An electron and a repulsive charge in a hard sphere with an electric field

In atomic units and without spin, H = ½p² + 1/r + 0.4z in the continuum ball r < 3, with ψ = 0 at its wall. Enclose E, the lowest level with L_z = 2. Levels are counted within that sector.

Bounds are rounded outwards (lower ones and floors down, upper ones up). Gaps come from the printed numbers.

Split off U = 0.4z, which is at least −1.2 in the ball. The rest separates, and local energies bound its first levels:
level | orbital | at least | with U = −1.2
1 | 3d | 2.382 | 1.182
2 | 4f | 3.214 | 2.014
3 | 5g | 4.197 | 2.997
4 | 4d | 5.267 | 4.067

Try f = r²(3 − r)Y(2, 2), where Y(ℓ, m) are normalized spherical harmonics with Condon–Shortley signs.
  zY(2, 2) = r[(√7/7)Y(3, 2)], and ⟨r⟩ = 21/10.
With ⟨½p²⟩ = 2 and ⟨1/r⟩ = 1/2, E ≤ 2 + 0.5 ≤ 2.500, and the variance is 1.588. Temple's bound E ≥ ⟨H⟩ − variance/(ρ − ⟨H⟩) needs a floor ρ under level 2 but above ⟨H⟩, and 2.014 is too low.

To raise it, replace U by sU − 1.2(1 − s), so that every level rises with s. A floor ρ for one level then stays valid at larger s. There, each negative root of (H − ρ)v = μ(H − ρ)²v in a basis gives a floor ρ + 1/μ for one of the levels below (Lehmann). With 105 polynomials, and each s chosen beforehand from their Ritz values:
s | floor used | new floors, from level 1 | seconds, given the matrices
0.85 | 4.067 for level 4 | 2.124, 3.011, 4.010 | 0.007
1 | 4.010 for level 3 | 2.274, 3.181 | 0.005
With ρ = 3.181 as the floor for level 2, the single function f gives about 2.5000 − 1.588/0.681, so E ≥ 0.1. Four orthogonal functions, each normalized, do better:
function | row of H | row of H² | coefficient
r²(3 − r)Y(2, 2) | 2.5000, 0.6031, 0.3236, 0 | 7.8381, 9.6718, 2.0271, 0.6643 | 20
r²(3 − r)(r − 21/10)Y(2, 2) | 0.6031, 5.9656, 0.1171, 0.2813 | 9.6718, 55.5235, 1.6688, 4.4219 | −4
r³(3 − r)Y(3, 2) | 0.3236, 0.1171, 3.5139, 1.1854 | 2.0271, 1.6688, 17.0825, 25.7370 | −4
r³(3 − r)(r − 9/4)Y(3, 2) | 0, 0.2813, 1.1854, 8.0046 | 0.6643, 4.4219, 25.7370, 113.5544 | 1
That mixture has ⟨H⟩ ≈ 1003.4182/433 ≈ 2.3174, ⟨H²⟩ ≈ 2377.3688/433 ≈ 5.4905 and variance 0.120, so 2.17 ≤ E ≤ 2.32.

Lehmann's lower bound is Temple's for the best mixture. Here it and Ritz's upper bound use polynomials in r, x, y and z that vanish at the wall, and Δ ≈ 0.907 is the distance to level 2.
degree | functions | Lehmann from 3.181 | Ritz | gap/Δ | seconds, given the matrices
3 | 1 | 0.1 | 2.6 | 2.8 | 0.004
4 | 3 | 2.16 | 2.33 | 0.19 | 0.004
5 | 6 | 2.258 | 2.279 | 0.023 | 0.004
6 | 10 | 2.2730 | 2.2753 | 0.0025 | 0.004
7 | 15 | 2.27486 | 2.27499 | 1.4e-4 | 0.004
9 | 28 | 2.2749632 | 2.2749645 | 1.4e-6 | 0.004
11 | 45 | 2.2749644291 | 2.2749644311 | 2.2e-9 | 0.005
The first floor, 2.014, is below E itself.

The best function has ⟨z⟩ ≈ −0.521 (f has 0), and its largest weights are 0.8851 on Y(2, 2), 0.1105 on Y(3, 2), 0.0043 on Y(4, 2), 7.9e-5 on Y(5, 2) and 7.9e-7 on Y(6, 2) (uncertified).

Scaling the applied field:
factor | steps in s | level 2's floor before | after | lower | upper
0.1 | 1 | 3.094 | 3.214 | 2.38177 | 2.38178
0.3 | 1 | 2.854 | 3.211 | 2.37285 | 2.37286
0.7 | 1 | 2.374 | 3.198 | 2.32905 | 2.32906
1 | 2 | 2.014 | 3.181 | 2.27496 | 2.27497
1.3 | 2 | 1.654 | 3.156 | 2.20452 | 2.20453